Second-order bounds on the electric field gradient at Cl in HNCl⁺

HNCl⁺ lies in the yz plane, with z pointing from N to Cl and H on the +y side. It has N–H = 1.05 Å, N–Cl = 1.57 Å and ∠HNCl = 109°. Ĥ is the Coulomb Hamiltonian of 12 electrons (12 more are frozen) in 9 orbitals: 6a′² 7a′² 8a′² 9a′² 2a″² 10a′² of Hartree–Fock (RHF) in cc-pVDZ, and the 3 virtual combinations closest to the STO-3G space. Its rounded integrals define a finite-basis problem, not the continuum one. Energies are in Eh, with totals counted from E(RHF) = −514.064 Eh. The Fock levels are 6a′ −1.650 (48% on N), 7a′ −1.307 (49% on Cl), 8a′ −1.025 (49% on N), 9a′ −0.923 (58% on N), 2a″ −0.852 (75% on Cl), 10a′ −0.759 (70% on Cl), 3a″ −0.275 (75% on N), 11a′ 0.018 (53% on Cl) and 12a′ 0.197 (62% on H). Percentages are uncertified weights of orbitals on atoms and, below, of vectors in excitations i → a of the RHF determinant (only the largest are listed).

ψ is the lowest of 1316 ¹A′ states (in Cs), and A is the electric field gradient at Cl, Σq(3x² − r²)/r⁵ over all other charges q, about that nucleus (in a.u.). Operators are projected on these states. Enclose ⟨A⟩ in ψ with a width quadratic in the error of the trial states φ: configuration interaction truncated by excitation rank. A sharp floor under the second level may be used. Bounds are rounded outwards. Widths are taken from the printed bounds; other table entries, intermediate steps and diagnostics use unrounded values.

As exceptions, shares of the width and ratios quoted in the text come from the printed numbers. The bound s on the sine of φ's angle to ψ is rounded up.

The one-electron matrix of A has the rounded eigenvalues −5.94, −0.02, 0.01, 0.02 (×2), 0.04, 0.08, 2.94, 3.93, and the nuclei and frozen electrons add −0.18. Filling the unrounded ones from either end with 6 pairs gives A₋ = −12 ≤ A ≤ A₊ = 13.9. The second ¹A′ level (64% 10a′² → 3a″²), rounded down, is β = 0.088. A verified Cholesky factorization of Ĥ − β plus a rank-one term proves that only ψ lies below it (this step needs the whole matrix, and is not timed below). Let E and a be the means in φ, r = (Ĥ − E)φ, σ = ‖r‖ and f = (A − a)φ. By Temple and Eckart, the sine of φ's angle to ψ is at most s = σ/√(σ² + (β − E)²).

For x ⊥ φ, subtracting [Ĥ, |x⟩⟨φ| − |φ⟩⟨x|] from A leaves ⟨A⟩ unchanged since ψ is an eigenstate (the hypervirial theorem). In φ, the mean becomes a′ = a − 2⟨r, x⟩ and the spread ρ = ‖f − Kx‖, where K is Ĥ − E projected off φ. Splitting ψ along and across φ then puts ⟨A⟩ between a′ ∓ 2sρ + s²(A∓ − a′ ∓ 2σ‖x‖), and solving Kx ≈ f removes the term linear in s.

CISDTQ5 has E = −0.1064 and σ = 0.01296, so s = 0.01296/√(0.01296² + 0.1944²) ≈ 0.0666. It has a = 2.368, ‖f‖ = 4.815 and ⟨r, f⟩ = 0.000129. On f, K has mean 0.40308 and root mean square 0.49327, so the best multiple is x = (0.40308/0.49327²) f = 1.66 f, with ρ = 4.815×√(1 − (0.40308/0.49327)²) ≈ 2.78. With x minimizing ρ among m vectors f, Kf, …:
m | ms | ρ | ‖x‖ | a′ | 2sρ | lower | upper
0 | – | 4.82 | 0 | 2.368 | 0.641 | 1.6 | 3.1
1 | 9 | 2.78 | 7.98 | 2.368 | 0.369 | 1.93 | 2.79
2 | 20 | 1.62 | 12.3 | 2.369 | 0.215 | 2.08 | 2.64
4 | 34 | 0.604 | 15.1 | 2.369 | 0.0804 | 2.22 | 2.51
8 | 52 | 0.134 | 15.7 | 2.369 | 0.0179 | 2.28 | 2.44
16 | 79 | 0.0136 | 15.8 | 2.369 | 0.00181 | 2.30 | 2.43
32 | 130 | 1.28×10⁻⁵ | 15.8 | 2.369 | 1.71×10⁻⁶ | 2.30 | 2.43

At m = 16 the bounds are 2.369 − 0.00181 − 0.00443×(14.37 + 0.41) and 2.369 + 0.00181 + 0.00443×(11.53 + 0.41). The two terms in ρ are then 2.8% of the width, against 85% at m = 0. The last x is 69% 2a″ → 3a″, 10% 9a′ → 11a′ and 5.3% 8a′ → 11a′, and its largest contributions to a′ − a are 0.00014 (8a′² 9a′² 2a″² → 3a″² 11a′² 12a′²), 0.00010 (6a′ 8a′² 9a′ 2a″² → 3a″² 11a′² 12a′²) and 8.8×10⁻⁵ (6a′ 7a′ 8a′ 9a′ 2a″² → 3a″² 11a′² 12a′²).

Diagonalization gives 2.37, from which these errors are counted. Each row uses the first m within 15% of its best width, and the last column divides its width by 1.32, the distance from RHF's 1.05 to the uncertified true 2.37 (A₋ or A₊ marks a bound no better than that):
φ | dimension | σ | s | error of a | of the last a′ | width at m = 0 | m used | lower | upper | relative width
RHF | 1 | 0.396 | 0.977 | −1.3 | 1.0 | 26 | 0 | A₋ | A₊ | 20
CISD | 106 | 0.142 | 0.608 | −0.088 | −0.00089 | 22 | 4 | −6 | 10 | 12
CISDT | 396 | 0.110 | 0.503 | −0.071 | −0.0019 | 18 | 8 | −2.3 | 6.4 | 6.6
CISDTQ | 891 | 0.0270 | 0.138 | −0.00012 | −0.00015 | 3.3 | 8 | 2.04 | 2.65 | 0.46
CISDTQ5 | 1216 | 0.0130 | 0.0666 | −0.00095 | −4.5×10⁻⁵ | 1.5 | 16 | 2.30 | 2.43 | 0.098

For RHF the commutator gains less than 15%. From CISD to CISDTQ5, s falls 9.1-fold, the plain width 15-fold and the corrected one 120-fold. The RHF value, 1.048, is first excluded by CISDTQ, and CISDTQ5 proves that correlation in this space raises ⟨A⟩ by 1.25 to 1.39 a.u. ⟨A⟩ is positive, as CISDTQ is the first to prove. Of the uncertified shift, 1.32, changes of occupation (chiefly 9a′ −0.030, 2a″ −0.099, 3a″ +0.121, 11a′ +0.048 and 12a′ +0.026) supply 0.18. The other 1.14 is off-diagonal, A_pq times the density matrix, with its largest terms from 2a″–3a″ (2×2.77×0.153 ≈ 0.85) and 9a′–11a′ (2×1.23×0.0710 ≈ 0.17).

Changing N–Cl from 1.57 Å, with new orbitals, CISDTQ5 gives:
N–Cl | RHF | range | s | m | ρ | a′ | lower | upper
1.40 Å | 2.36 | [−12.6, 14.7] | 0.053 | 16 | 0.0079 | 2.987 | 2.941 | 3.021
1.80 Å | −1.1 | [−11.5, 13] | 0.079 | 16 | 0.020 | 1.80 | 1.70 | 1.88
2.10 Å | −3.62 | [−11.4, 12.2] | 0.13 | 16 | 0.043 | 1.81 | 1.57 | 2.00
2.50 Å | −4.78 | [−11.7, 11.8] | 0.13 | 16 | 0.098 | 3.18 | 2.89 | 3.37

So ⟨A⟩ falls at each step up to 1.80 Å.